Bounding H² instead of H: the Majorana–Hubbard model on a graph of six sites and seven bonds

The γᵢ are Hermitian, with γᵢγⱼ + γⱼγᵢ = 2δᵢⱼ, and act on 8 states, of both fermion parities. A string is a Hermitian product such as iγ₁γ₂, and squares to 1. Enclose the lowest eigenvalue E₀ of
  (a) H = −2iγ₁γ₂ − 2iγ₁γ₃ − 2iγ₂γ₃ − 2iγ₃γ₄ − iγ₃γ₅ − 2iγ₄γ₅ − 2iγ₅γ₆ + 3γ₃γ₄γ₅γ₆
  (b) H = −2iγ₁γ₂ − 2iγ₁γ₃ − 2iγ₂γ₃ − 2iγ₃γ₄ − 2iγ₃γ₅ − 2iγ₄γ₅ − 2iγ₅γ₆ + γ₃γ₄γ₅γ₆

Bounds are rounded outwards (lower ones down, upper ones up). Percentages come from the rounded numbers as printed.

(a) A sum Σ aP of mutually anticommuting strings squares to Σ a², so it is at least −√(Σ a²). Splitting the terms into such groups,
  −2iγ₁γ₃ − 2iγ₂γ₃ + 3γ₃γ₄γ₅γ₆ ≥ −√(4 + 4 + 9) = −√17
  −iγ₃γ₅ − 2iγ₄γ₅ − 2iγ₅γ₆ ≥ −√(1 + 4 + 4) = −3
  −2iγ₁γ₂ − 2iγ₃γ₄ ≥ −4 (term by term)
and E₀ ≥ −7 − √17 ≥ −11.1232.

In H², only commuting pairs leave cross terms:
  2(−2iγ₁γ₂)(−2iγ₃γ₄) = −8γ₁γ₂γ₃γ₄
  2(−2iγ₁γ₂)(−iγ₃γ₅) = −4γ₁γ₂γ₃γ₅
  2(−2iγ₁γ₂)(−2iγ₄γ₅) = −8γ₁γ₂γ₄γ₅
  2(−2iγ₁γ₂)(−2iγ₅γ₆) = −8γ₁γ₂γ₅γ₆
  2(−2iγ₁γ₂)(3γ₃γ₄γ₅γ₆) = −12iγ₁γ₂γ₃γ₄γ₅γ₆
  2(−2iγ₁γ₃)(−2iγ₄γ₅) = −8γ₁γ₃γ₄γ₅
  2(−2iγ₁γ₃)(−2iγ₅γ₆) = −8γ₁γ₃γ₅γ₆
  2(−2iγ₂γ₃)(−2iγ₄γ₅) = −8γ₂γ₃γ₄γ₅
  2(−2iγ₂γ₃)(−2iγ₅γ₆) = −8γ₂γ₃γ₅γ₆
  2(−2iγ₃γ₄)(−2iγ₅γ₆) = −8γ₃γ₄γ₅γ₆
  2(−2iγ₃γ₄)(3γ₃γ₄γ₅γ₆) = 12iγ₅γ₆
  2(−iγ₃γ₅)(3γ₃γ₄γ₅γ₆) = −6iγ₄γ₆
  2(−2iγ₄γ₅)(3γ₃γ₄γ₅γ₆) = 12iγ₃γ₆
  2(−2iγ₅γ₆)(3γ₃γ₄γ₅γ₆) = 12iγ₃γ₄
So H² = 34 − 8γ₁γ₂γ₃γ₄ − 4γ₁γ₂γ₃γ₅ − 8γ₁γ₂γ₄γ₅ − 8γ₁γ₂γ₅γ₆ − 12iγ₁γ₂γ₃γ₄γ₅γ₆ − 8γ₁γ₃γ₄γ₅ − 8γ₁γ₃γ₅γ₆ − 8γ₂γ₃γ₄γ₅ − 8γ₂γ₃γ₅γ₆ − 8γ₃γ₄γ₅γ₆ + 12iγ₅γ₆ + 12iγ₃γ₄ + 12iγ₃γ₆ − 6iγ₄γ₆.

Grouping again,
  12iγ₃γ₄ − 4γ₁γ₂γ₃γ₅ − 8γ₁γ₃γ₅γ₆ − 8γ₂γ₃γ₅γ₆ ≤ √(144 + 16 + 64 + 64) = 12√2
  −8γ₁γ₂γ₄γ₅ − 8γ₁γ₂γ₅γ₆ ≤ √(64 + 64) = 8√2
  −8γ₁γ₃γ₄γ₅ − 8γ₂γ₃γ₄γ₅ + 12iγ₃γ₆ − 6iγ₄γ₆ + 12iγ₅γ₆ ≤ √(64 + 64 + 144 + 36 + 144) = 2√113
  −8γ₁γ₂γ₃γ₄ − 8γ₃γ₄γ₅γ₆ − 12iγ₁γ₂γ₃γ₄γ₅γ₆ ≤ 28 (term by term)
Thus H² ≤ 62 + 20√2 + 2√113 and E₀ ≥ −10.5615.

For an upper bound, start from the state with iγ₁γ₂ = iγ₃γ₄ = iγ₅γ₆ = 1. With c = cos θ and s = sin θ, U = exp(iθG/2) has U†PU = cP + i·sPG if P anticommutes with G. Apply U in turn for
  G = iγ₃γ₅, c₁ = 15/17, s₁ = −8/17
  G = iγ₁γ₃, c₂ = 24/25, s₂ = −7/25
  G = γ₁γ₄γ₅γ₆, c₃ = 24/25, s₃ = −7/25
  G = iγ₄γ₅, c₄ = 24/25, s₄ = 7/25
Only products of the fixed strings have nonzero means in the starting state, so ⟨iγ₁γ₂⟩ = c₂c₃ = 576/625, ⟨iγ₁γ₃⟩ = −c₂s₃ = 168/625, ⟨iγ₂γ₃⟩ = −s₂ = 7/25, ⟨iγ₃γ₄⟩ = c₁c₂c₃c₄ = 41472/53125, ⟨iγ₃γ₅⟩ = c₁c₂c₃s₄ = 12096/53125, ⟨iγ₄γ₅⟩ = −s₁ = 8/17, ⟨iγ₅γ₆⟩ = c₁c₄ = 72/85, ⟨γ₃γ₄γ₅γ₆⟩ = −c₂c₃ = −576/625. This gives ⟨H⟩ = −2·(576/625) − 2·(168/625) − 2·(7/25) − 2·(41472/53125) − 12096/53125 − 2·(8/17) − 2·(72/85) + 3·(−576/625) ≤ −10.1298.

Hence −10.5615 ≤ E₀ ≤ −10.1298, a gap of 4.3% of the trial energy's depth below the spectrum's mean (at 0). Numerically (uncertified) E₀ ≈ −10.1465, so the lower bound has 96% of the slack.

(b) Grouping the terms,
  −2iγ₁γ₃ − 2iγ₂γ₃ − 2iγ₃γ₄ − 2iγ₃γ₅ ≥ −√(4 + 4 + 4 + 4) = −4
  −2iγ₄γ₅ − 2iγ₅γ₆ ≥ −√(4 + 4) = −2√2
  −2iγ₁γ₂ + γ₃γ₄γ₅γ₆ ≥ −3 (term by term)
and E₀ ≥ −7 − 2√2 ≥ −9.8285.

The cross terms are
  2(−2iγ₁γ₂)(−2iγ₃γ₄) = −8γ₁γ₂γ₃γ₄
  2(−2iγ₁γ₂)(−2iγ₃γ₅) = −8γ₁γ₂γ₃γ₅
  2(−2iγ₁γ₂)(−2iγ₄γ₅) = −8γ₁γ₂γ₄γ₅
  2(−2iγ₁γ₂)(−2iγ₅γ₆) = −8γ₁γ₂γ₅γ₆
  2(−2iγ₁γ₂)(γ₃γ₄γ₅γ₆) = −4iγ₁γ₂γ₃γ₄γ₅γ₆
  2(−2iγ₁γ₃)(−2iγ₄γ₅) = −8γ₁γ₃γ₄γ₅
  2(−2iγ₁γ₃)(−2iγ₅γ₆) = −8γ₁γ₃γ₅γ₆
  2(−2iγ₂γ₃)(−2iγ₄γ₅) = −8γ₂γ₃γ₄γ₅
  2(−2iγ₂γ₃)(−2iγ₅γ₆) = −8γ₂γ₃γ₅γ₆
  2(−2iγ₃γ₄)(−2iγ₅γ₆) = −8γ₃γ₄γ₅γ₆
  2(−2iγ₃γ₄)(γ₃γ₄γ₅γ₆) = 4iγ₅γ₆
  2(−2iγ₃γ₅)(γ₃γ₄γ₅γ₆) = −4iγ₄γ₆
  2(−2iγ₄γ₅)(γ₃γ₄γ₅γ₆) = 4iγ₃γ₆
  2(−2iγ₅γ₆)(γ₃γ₄γ₅γ₆) = 4iγ₃γ₄
So H² = 29 − 8γ₁γ₂γ₃γ₄ − 8γ₁γ₂γ₃γ₅ − 8γ₁γ₂γ₄γ₅ − 8γ₁γ₂γ₅γ₆ − 4iγ₁γ₂γ₃γ₄γ₅γ₆ − 8γ₁γ₃γ₄γ₅ − 8γ₁γ₃γ₅γ₆ − 8γ₂γ₃γ₄γ₅ − 8γ₂γ₃γ₅γ₆ − 8γ₃γ₄γ₅γ₆ + 4iγ₅γ₆ + 4iγ₃γ₄ + 4iγ₃γ₆ − 4iγ₄γ₆.

Grouping again,
  −8γ₁γ₂γ₃γ₄ − 8γ₁γ₂γ₃γ₅ − 8γ₁γ₂γ₄γ₅ − 8γ₁γ₃γ₄γ₅ − 8γ₂γ₃γ₄γ₅ ≤ √(64 + 64 + 64 + 64 + 64) = 8√5
  4iγ₃γ₆ − 4iγ₄γ₆ − 8γ₁γ₂γ₅γ₆ ≤ √(16 + 16 + 64) = 4√6
  −8γ₁γ₃γ₅γ₆ − 8γ₂γ₃γ₅γ₆ − 8γ₃γ₄γ₅γ₆ ≤ √(64 + 64 + 64) = 8√3
  4iγ₃γ₄ + 4iγ₅γ₆ − 4iγ₁γ₂γ₃γ₄γ₅γ₆ ≤ 12 (term by term)
Thus H² ≤ 41 + 8√3 + 8√5 + 4√6 and E₀ ≥ −9.0854.

For an upper bound, start from the state with iγ₁γ₂ = iγ₃γ₅ = 1, iγ₄γ₆ = −1. Apply U in turn for
  G = iγ₄γ₅, c₁ = 3/5, s₁ = −4/5
  G = iγ₃γ₄, c₂ = 21/29, s₂ = 20/29
  G = iγ₂γ₃, c₃ = 12/13, s₃ = 5/13
  G = iγ₁γ₃, c₄ = 12/13, s₄ = −5/13
Then ⟨iγ₁γ₂⟩ = c₃c₄ = 144/169, ⟨iγ₁γ₃⟩ = s₃ = 5/13, ⟨iγ₂γ₃⟩ = −c₃s₄ = 60/169, ⟨iγ₃γ₄⟩ = −s₁c₃c₄ = 576/845, ⟨iγ₃γ₅⟩ = c₁c₂c₃c₄ = 9072/24505, ⟨iγ₄γ₅⟩ = c₁s₂ = 12/29, ⟨iγ₅γ₆⟩ = −s₁ = 4/5, ⟨γ₃γ₄γ₅γ₆⟩ = −c₃c₄ = −144/169. This gives ⟨H⟩ = −2·(144/169) − 2·(5/13) − 2·(60/169) − 2·(576/845) − 2·(9072/24505) − 2·(12/29) − 2·(4/5) − 144/169 ≤ −8.5668.

Hence −9.0854 ≤ E₀ ≤ −8.5668, a gap of 6.1% of the trial energy's depth below the spectrum's mean (at 0). Numerically E₀ ≈ −8.6331, so the lower bound has 87% of the slack.